Where the heavier nuclei go in LiHeH₂⁶⁺ as an uneven chain

Sites 1–4 are fixed on the z axis at 0, 0.7, 1.75 and 2.45. Arrangement I has Li on 1 and He on 2; II has Li on 1 and He on 3; III has Li on 1 and He on 4; IV has Li on 2 and He on 1; V has Li on 3 and He on 1; VI has Li on 2 and He on 3. The other sites hold protons. An electron in ℝ³ has H = −½Δ − Σ Zᵢ/rᵢ in atomic units, Zᵢ being the 4 charges and rᵢ its distances to them. How do I, II, III, IV, V and VI rank by the ground energy E, and by E + U with the nuclear repulsion U?

Bounds are rounded outwards (lower ones down, upper ones up). Differences and the percentage come from the printed bounds.

First, each one's point group, its repulsion, and the upper bound from an atomic orbital exp(−Zᵢrᵢ) on the best site:
I (C∞v): U = 7/0.7 + 2/1.05 + 5/1.75 + 3/2.45 is in [15.9863, 15.9864]. Site 1 feels the potential 2/0.7 + 1/1.75 + 1/2.45 ≈ 3.84, and gives E ≤ −8.20.
II (C∞v): U = 5/0.7 + 2/1.05 + 7/1.75 + 3/2.45 is in [14.2721, 14.2722]. Site 1 feels the potential 1/0.7 + 2/1.75 + 1/2.45 ≈ 2.98, and gives E ≤ −7.41.
III (C∞v): U = 5/0.7 + 1/1.05 + 5/1.75 + 6/2.45 is in [13.4013, 13.4014]. Site 1 feels the potential 1/0.7 + 1/1.75 + 2/2.45 ≈ 2.82, and gives E ≤ −7.24.
IV (C∞v): U = 7/0.7 + 3/1.05 + 5/1.75 + 2/2.45 is in [16.5306, 16.5307]. Site 2 feels the potential 2/0.7 + 1/1.05 + 1/1.75 ≈ 4.38, and gives E ≤ −8.74.
V (C∞v): U = 5/0.7 + 3/1.05 + 7/1.75 + 2/2.45 is in [14.8163, 14.8164]. Site 3 feels the potential 1/0.7 + 1/1.05 + 2/1.75 ≈ 3.52, and gives E ≤ −7.94.
VI (C∞v): U = 5/0.7 + 6/1.05 + 5/1.75 + 1/2.45 is in [16.1224, 16.1225]. Site 2 feels the potential 1/0.7 + 2/1.05 + 1/1.75 ≈ 3.90, and gives E ≤ −8.32.

By Lieb's monotonicity theorem, E can't fall if none of the 6 distances shrinks. No matching of equal nuclei does that for any two of I, II, III, IV, V and VI.

Write E = −k²/2. Relative to −½Δ + k²/2, each k/rᵢ has the eigenvalue 1/n on the nth shell of Sturmians (hydrogen orbitals with exponent k) about its site. Raising these to 1/(N+1) past shell N can only strengthen the attraction, and dropping them only weaken it, so finite matrices enclose E (Birman–Schwinger). The table has these enclosures, and how many of the 15 pairs they order.
N | I | II | III | IV | V | VI | by E | by E+U | time
2 | [−10.3, −7.1] | [−9.73, −5.80] | [−9.73, −5.72] | [−10.3, −7.2] | [−9.78, −6.04] | [−9.85, −6.46] | 0 | 0 | 0.1 s
4 | [−9.10, −7.99] | [−8.15, −6.81] | [−8.08, −6.46] | [−9.26, −8.36] | [−8.40, −7.30] | [−8.72, −7.92] | 2 | 2 | 90 ms
6 | [−8.84, −8.42] | [−7.80, −7.28] | [−7.65, −7.00] | [−9.08, −8.77] | [−8.15, −7.76] | [−8.54, −8.26] | 11 | 12 | 0.1 s
8 | [−8.77, −8.58] | [−7.70, −7.45] | [−7.52, −7.21] | [−9.03, −8.89] | [−8.08, −7.89] | [−8.49, −8.35] | 14 | 13 | 0.2 s
12 | [−8.724, −8.662] | [−7.636, −7.549] | [−7.45, −7.33] | [−8.993, −8.950] | [−8.030, −7.968] | [−8.457, −8.412] | 15 | 15 | 0.4 s

With the best bounds above, the differences in E are I − IV in [0.22, 0.34], VI − I in [0.20, 0.32], V − VI in [0.38, 0.49], II − V in [0.33, 0.49] and III − II in [0.09, 0.31]. So IV < I < VI < V < II < III. The widest enclosure is 8.0% of the least difference between IV and III, 1.5. Despite a smaller U, I binds the electron better than VI. The single orbitals wrongly put VI below I. The differences in E + U are II − III in [0.56, 0.78], V − II in [0.06, 0.22], I − V in [0.41, 0.54], IV − I in [0.21, 0.32] and VI − IV in [0.084, 0.173]. So III < II < V < I < IV < VI. IV beats VI although its nuclei repel more.